Weighted clusters for the spin-1/2 Heisenberg model on the bilayer kagome lattice, J = (1, 0.8)

Spins 1/2 sit on the infinite bilayer kagome lattice. Its 2D cell has six sites (A1 to A6), and A2(0,1) is A2 shifted by (0,1) cells. Each cell's 15 bonds form two symmetry classes:
class 1, J₁ = 1: A1–A2, A1–A2(0,1), A1–A3, A1–A3(−1,1), A2–A3, A2–A3(−1,0), A4–A5, A4–A5(−1,1), A4–A6, A4–A6(0,1), A5–A6, A5–A6(1,0) (in a layer, making separate nets)
class 2, J₂ = 0.8: A1–A4, A2–A6, A3–A5 (rungs, making dimers)
H = Σ J Sᵢ·Sⱼ counts each bond once, with ħ = 1. Bound the ground-state energy per site, e.

Bounds are rounded outwards (lower ones down, upper ones up), and a tiny safety margin can shift even round values. Gaps and percentages come from the printed numbers.

Let c₁, c₂ be the means of ⟨S·S⟩ over each class. Then e = 2c₁ + 0.4 c₂. Adding angular momenta shows 4c₁ + c₂ ≥ −7/4 on a five-arm star (A1, A2, A3, A4, A2(0,1), A3(−1,1)) and 3c₁ ≥ −3/4 on a triangle (A1, A2, A3). Multiplying by 0.4 and 2/15 and summing gives e ≥ −0.8000.

Any state bounds e from above. These repeat a unit along the given cell vectors, perhaps with commuting or disjoint gates on top, so that interval arithmetic can evaluate them on the infinite lattice.
optimized unit | repeated by | e ≤
six unentangled spins | (1,0) (0,1) | −0.35 + 10⁻⁶
six spins with 15 commuting gates exp(−iθSᶻSᶻ), one a bond, in local axes | (1,0) (0,1) | −0.4745
one 12-site cluster | (1,0) (1,−2) | −0.4885
one 12-site cluster joined by three 4-site gates | (1,0) (1,−2) | −0.5236

For Anderson's cluster bound, spread one cell's total couplings, 12 for c₁ and 2.4 for c₂, over the matching terms in a cluster, to make an operator W. Averaged over its symmetry copies, ⟨W⟩ = 6e in the ground state, so e ≥ λ/6 for its lowest eigenvalue λ. The weights can be tuned, and other terms added with weights that cancel over equivalent places, since neither changes that average. These are six of 43 clusters tried with tuned weights, each the best trade-off of bound and simplicity in its size range, except IV, picked as a weaker contrast:
I, A1 with four of its five neighbours: A1, A2, A3, A2(0,1), A4
II, A1 with its five neighbours: A1, A4, A2, A3, A2(0,1), A3(−1,1)
III, a class-1 bond with its seven neighbours and two further sites: A1, A2, A3, A3(−1,0), A3(−1,1), A1(0,−1), A2(0,1), A4, A6, A5(−1,0), A5(−1,1)
IV, a class-1 hexagon with six of its twelve neighbours: A1, A3, A2(1,0), A1(1,0), A3(0,1), A2(0,1), A4, A5, A4(1,0), A5(0,1), A6(1,0), A6(0,1)
V, a square with nine of its ten neighbours: A1, A2, A6, A4, A3, A5, A3(−1,1), A5(−1,1), A2(0,1), A6(0,1), A3(−1,0), A5(−1,0), A1(0,−1)
VI, a square with its ten neighbours: A1, A2, A6, A4, A3, A5, A3(−1,0), A5(−1,0), A3(−1,1), A5(−1,1), A1(0,−1), A2(0,1), A4(0,−1), A6(0,1)

The table has certified lower bounds on e, with the number of free weights in brackets. The gap is from a row's best bound to the best trial state's energy, relative to that energy's magnitude, 0.5236.
cluster | sites | bonds by class | equal weights | tuned weights | added pair terms | added four-site terms | gap | seconds
I | 5 | 4+1 | −0.8292 | −0.6636 (3) | −0.6514 (5) | −0.6455 (8) | 23% | <0.1
II | 6 | 6+1 | −0.8001 | −0.6001 (1) | none free | none free | 15% | <0.1
III | 11 | 12+4 | −0.6980 | −0.5950 (7) | −0.5897 (18) | −0.5851 (171) | 12% | 23
IV | 12 | 12+6 | −0.9742 | none free | none free | none free | 86% | 0.1
V | 13 | 16+6 | −0.6479 | −0.5909 (20) | −0.5852 (65) | not run | 12% | 23
VI | 14 | 18+7 | −0.6393 | −0.5891 (7) | −0.5839 (15) | not run | 12% | 3
On VI, tuned weights close 43% of the gap from −0.6393 and added pair terms 4.5%. The 11 sites of III beat the 12 of IV by 0.3891.

Number the sites of VI from 1 to 14. Each row's terms share its weight evenly.
for | terms | equal weight | mean in a ground state of that W | tuned weight
c₁ | 1–2, 3–4 | 4/3 | −0.126 | 2.53
c₁ | 1–5, 2–5, 3–6, 4–6 | 8/3 | −0.270 | 3.41
c₁ | 1–9, 2–7, 3–8, 4–10 | 8/3 | −0.145 | 2.45
c₁ | 1–12, 2–11, 3–13, 4–14 | 8/3 | −0.145 | 2.45
c₁ | 7–11, 8–13, 9–12, 10–14 | 8/3 | −0.398 | 1.16
c₂ | 1–4, 2–3 | 24/35 | −0.444 | 2.49
c₂ | 5–6 | 12/35 | −0.481 | −0.15
c₂ | 7–8, 9–10 | 24/35 | −0.469 | 0.03
c₂ | 11–13, 12–14 | 24/35 | −0.469 | 0.03
Equal weights let c₁ be −0.398 on 7–11 but −0.126 on the equivalent 1–2. Tuning gives these two terms the weights 0.29 and 1.3, and both means become −0.203 in a mixture of the tuned W's lowest states. For total Sᶻ = 0, 1, 2, 3, 4, W's lowest levels are −3.5362, −3.5362, −3.4780, −3.3636, −3.0382, and no other sector goes below the least of them. With these rounded weights, interval Cholesky factorization proves W ≥ −3.5362, so e ≥ −0.5894. The table's −0.5891 comes from a separate certificate, with the weights tuned to seven decimals.

That optimum still tells apart operators that the lattice makes equivalent. Added terms equalize the set below, the best of up to four tried, using four of the eight further free weights.
added terms | mean beforehand | weight
S·S on 1–3, 2–4 | 0.123 | 1.27
S·S on 1–6, 2–6, 3–5, 4–5 | 0.125 | 1.48
S·S on 1–10, 2–8, 3–7, 4–9 | 0.131 | −0.91
S·S on 1–14, 2–13, 3–11, 4–12 | 0.131 | −0.91
S·S on 7–13, 8–11, 9–14, 10–12 | 0.042 | −0.93
The nine earlier weights are now 2.83, 3.57, 2.34, 2.34, 0.92, 2.8, 0.02, −0.21, −0.21. With this rounding, W ≥ −3.5073, so e ≥ −0.5846, a gain of 0.0048. The table's −0.5839 comes from a separate certificate, with all 15 free weights tuned to seven decimals.

The best lower bound is the table's entry for VI with added pair terms, whose certificate isn't printed. So −0.5839 ≤ e ≤ −0.5236, which is 0.1736 to 0.2339 below the unentangled state's −0.35. Diagonalizing 18 sites with periods (1,1) (1,−2) gives an uncertified −0.5728.
uncertified mean | optimum of cluster VI | best trial state | difference × coefficient in e
c₁ | −0.2006 | −0.1682 | 0.0648
c₂ | −0.4568 | −0.4682 | −0.0046
The last column adds up to 0.0602, which differs from cluster VI's gap of 0.0603 owing to rounding.

Retuning cluster V, without added terms, at other values of J₂ gives these bounds, beside its uncertified means:
J₂ | e ≥ | c₁ | c₂
0.2 | −0.4921 | −0.24 | −0.16
0.4 | −0.5131 | −0.23 | −0.27
0.6 | −0.5478 | −0.21 | −0.40
1 | −0.6389 | −0.19 | −0.50
1.2 | −0.6907 | −0.19 | −0.53
1.6 | −0.8029 | −0.17 | −0.58
Used as a trial state at another J₂, the original ground state has energy e + (0.5 c₂)(J₂ − 0.8), which can't be below that row's bound. Since e ≤ −0.5236, J₂ = 1.6 gives c₂ ≥ (−0.8029 + 0.5236)/0.4 ≥ −0.699 and J₂ = 0.2 gives c₂ ≤ (−0.4921 + 0.5236)/(−0.3) ≤ −0.105.